Is Seidl's plan optimal for two electrons with a softened Coulomb repulsion?

On a continuous line, the unit cells from x = 0 to 5 have constant densities ρ = A 0.8, B 0.2, C 0.5, D 0.2, E 0.3. Pairs at distance d repel with w = 1/√(d² + 4). V is the least mean repulsion of any plan, a joint distribution of the 2 positions with density ρ.

Bounds on V are rounded outwards (lower ones down, upper ones up), and percentages come from the printed numbers. Numbers after “at least” are rounded down, and those after “within” up, as is the constant κ.

With ∫xρ = 4 and ∫x²ρ ≈ 12.467, the mean d² of a pair is at most 2(12.467 − 16/2) = 8.934, which would need a fixed centre of mass. As w is falling and convex in d², V ≥ 0.278.

The running totals of ρ are 0.8, 1, 1.5, 1.7, 2. Seidl's plan puts particles where they reach t and t + 1, for t uniform in (0, 1), moving linearly through
t | positions | repulsion, at the unrounded positions
0 | 0, 2 | 0.354
0.5 | 0.63, 3 | 0.322
0.7 | 0.88, 4 | 0.270
0.8 | 1, 4.33 | 0.257
1 | 2, 5 | 0.277
Integrating over t gives V ≤ 0.3074455. The plan would be optimal if w were convex in d, but w is concave below d ≈ 1.41. The tangent at d = 2.55 stays under w down to 0, and using it on that stretch makes w convex and gives V ≥ 0.3065403. The two differ because neighbours come within 2.00.

A plan on cell centres becomes a continuous one, with the same distances, when all particles slide together across their cells. This one gives V ≤ 0.3101:
probability | cells | d | repulsion, rounded
0.5 | AC | 2 | 0.35355
0.2 | AD | 3 | 0.27735
0.1 | AE | 4 | 0.22361
0.2 | BE | 3 | 0.27735

For a lower bound, take any plan and round each coordinate up or down at random, independently and without bias, to a mesh of spacing h. That adds a variance of h²/6 on average, so if w″ ≤ κ the repulsion rises by at most κh²/6 for each pair. Here w″ peaks at d² = 6, and κ = 0.0253 suffices. Whatever the plan, each cell's weight goes equally to its ends, giving node occupations m. So for any potential u on the nodes, the rounded plan costs at least the mesh bound, Σmu + min(repulsion − Σu), minimized over all their configurations. For h = 1, with an optimal u rounded:
x = 0, 1, 2, 3, 4, 5: m = 0.4, 0.5, 0.35, 0.35, 0.25, 0.15; u = 0.0762, 0.1524, 0.2061, 0.1299, 0.0537, 0
Rounded down, Σmu is 0.23770 and the minimum is 0.07120, with particles at 1 and 5.

Finer meshes, with upper bounds from sliding plans across cells of side h (the best of which stands for V in gap/V), give
h | nodes | mesh bound | κh²/6, rounded up | V ≥ | V ≤ | gap/V | time
1 | 6 | 0.3089 | 0.0043 | 0.3046 | 0.3101 | 1.8% | 0.01 s
1/2 | 11 | 0.30778 | 0.00106 | 0.30672 | 0.30838 | 0.54% | <0.01 s
1/4 | 21 | 0.30753 | 0.00027 | 0.30726 | 0.30765 | 0.13% | 0.01 s
1/8 | 41 | 0.307466 | 0.000066 | 0.307400 | 0.307495 | 0.031% | 0.02 s
1/16 | 81 | 0.3074507 | 0.0000165 | 0.3074342 | 0.3074578 | 0.0077% | 0.02 s
1/32 | 161 | 0.3074467 | 0.0000042 | 0.3074425 | 0.3074486 | 0.0020% | 0.03 s

The best of these bounds are 0.3074425 ≤ V ≤ 0.3074455, so Seidl's plan is within 0.00098%, but not proved optimal. Changing the range in w = 1/√(d² + s), and taking the better of the mesh h = 1/16 and the bounds from Seidl's plan:
s | V ≥ | V ≤ | Seidl's plan | which is
0.25 | 0.3883 | 0.3884 | 0.3884 | optimal, as the tangent at d = 0.64 leaves w unchanged at all its distances
1 | 0.3667 | 0.3668 | 0.3668 | optimal, as the tangent at d = 1.28 leaves w unchanged at all its distances
9 | 0.25123 | 0.25126 | 0.25239 | too high by at least 0.44%
36 | 0.15109 | 0.15110 | 0.15274 | too high by at least 1.0%